The magnetization curve of the spin-(½, 1, ½) Heisenberg triangular tube

Each cell n ∈ ℤ has spins aₙ, bₙ and cₙ of lengths ½, 1 and ½ (ħ = 1), and

H = H₀ − h Sᶻ_total, with H₀ = Σₙ [aₙ·aₙ₊₁ + bₙ·bₙ₊₁ + cₙ·cₙ₊₁ + 0.5 (aₙ·bₙ + bₙ·cₙ + aₙ·cₙ)].

Bound M, the ground state's Sᶻ per cell, for h ≥ 0.

Bounds on energies, M and h are rounded outwards (lower ones down, upper ones up). Widths come from the printed bounds.

Let e(h) be the ground-state energy per cell. At h = 3.2, the translates of

K = a₂·a₃ + b₁·b₂ + c₁·c₂ + 0.5 a₂·b₂ + 0.25 b₁·c₁ + 0.25 b₂·c₂ + 0.5 a₂·c₂ − 2.5 aᶻ₂ − 0.7 aᶻ₃ − 1.5 bᶻ₁ − 1.7 bᶻ₂ − 1.25 cᶻ₁ − 1.95 cᶻ₂

add up to H. The lowest sectors of K begin at −4.788 for total Sᶻ = 1 (30 states), −4.978 for 2 (17), −4.990 for 3 (6) and −4.275 for 4 (1). So e(3.2) ≥ −4.990.

Below, L ≤ e comes in the same way from clusters of up to ten spins, with optimized weights. These are separate certificates, which are not printed, and L(3.2) = −4.812 improves on the bound from K. A matrix-product state with ⟨H₀⟩ ≤ ε and magnetization m (both rounded safely) gives e ≤ U = ε − hm, rounded up. Reversing all spins shows that M ≥ 0 for h > 0. A ground state at h is a trial state at h′, so (h′ − h)M ≤ U(h) − L(h′), and the best h′ on each side gives the last column. A cluster certificate proves M = 2 for h > 4.619.

h | ε | m | U | L | proved M
0 | −2.5468 | 0 | −2.5468 | −2.744 | within ±0.38
0.4 | −2.521 | 0.124 | −2.5706 | −2.771 | 0 to 0.53
0.8 | −2.4294 | 0.2754 | −2.6497 | −2.852 | 0 to 0.70
1.2 | −2.2607 | 0.4437 | −2.7931 | −2.994 | 0.04 to 0.85
1.6 | −2.0009 | 0.6288 | −3.0069 | −3.202 | 0.19 to 1.01
2 | −1.6256 | 0.8368 | −3.2992 | −3.479 | 0.38 to 1.23
2.4 | −1.1078 | 1.0719 | −3.6803 | −3.81 | 0.59 to 1.42
2.8 | −0.5313 | 1.2942 | −4.155 | −4.276 | 0.86 to 1.58
3.2 | −0.0271 | 1.4628 | −4.708 | −4.812 | 1.12 to 1.70
3.6 | 0.4375 | 1.5997 | −5.3214 | −5.412 | 1.30 to 1.79
4 | 0.8907 | 1.719 | −5.9853 | −6.08 | 1.46 to 1.87
4.4 | 1.4174 | 1.8442 | −6.697 | −6.748 | 1.60 to 1.95
4.8 | 2.125 | 2 | −7.475 | −7.475 | 2

The trial magnetization rises at every step of this grid until it saturates.

At h = 2.4, the rows 1.6 and 3.2 give (−3.202 + 3.6803)/0.8 ≤ M ≤ (−3.6803 + 4.812)/0.8. That interval depends on the cluster (a run of sites in the order a₁, b₁, c₁, a₂, …) as follows.

best of up to three clusters of each length, by the sum of both L | L(1.6) | L(3.2) | M(2.4) | width, as a part of saturation | time
a₁…c₂ | −3.637 | −4.985 | 0.05 to 1.64 | 80% | 0.07 s
b₁…b₃ | −3.431 | −4.819 | 0.31 to 1.43 | 56% | 0.2 s
a₁…b₃ | −3.339 | −4.816 | 0.42 to 1.42 | 50% | 0.7 s
a₁…c₃ | −3.234 | −4.814 | 0.55 to 1.42 | 44% | 1 s
first table (up to 10 spins) | −3.202 | −4.812 | 0.59 to 1.42 | 42% | 5 s

The rounded table can't prove an exactly flat plateau, but it limits how wide one can be. A state of magnetization M has ⟨H₀⟩ ≥ L + hM for every row of the first table. To be a ground state it must lie at or below every trial energy, which is possible only between the fields listed here for chosen values of M.

M | ⟨H₀⟩ ≥ | lowest h | highest h
0 | −2.744 | 0 | (−2.2607 + 2.744)/0.4437 ≤ 1.09
1 | −1.41 | (−1.41 + 2.0009)/(1 − 0.6288) ≥ 1.59 | (−0.5313 + 1.41)/(1.2942 − 1) ≤ 2.99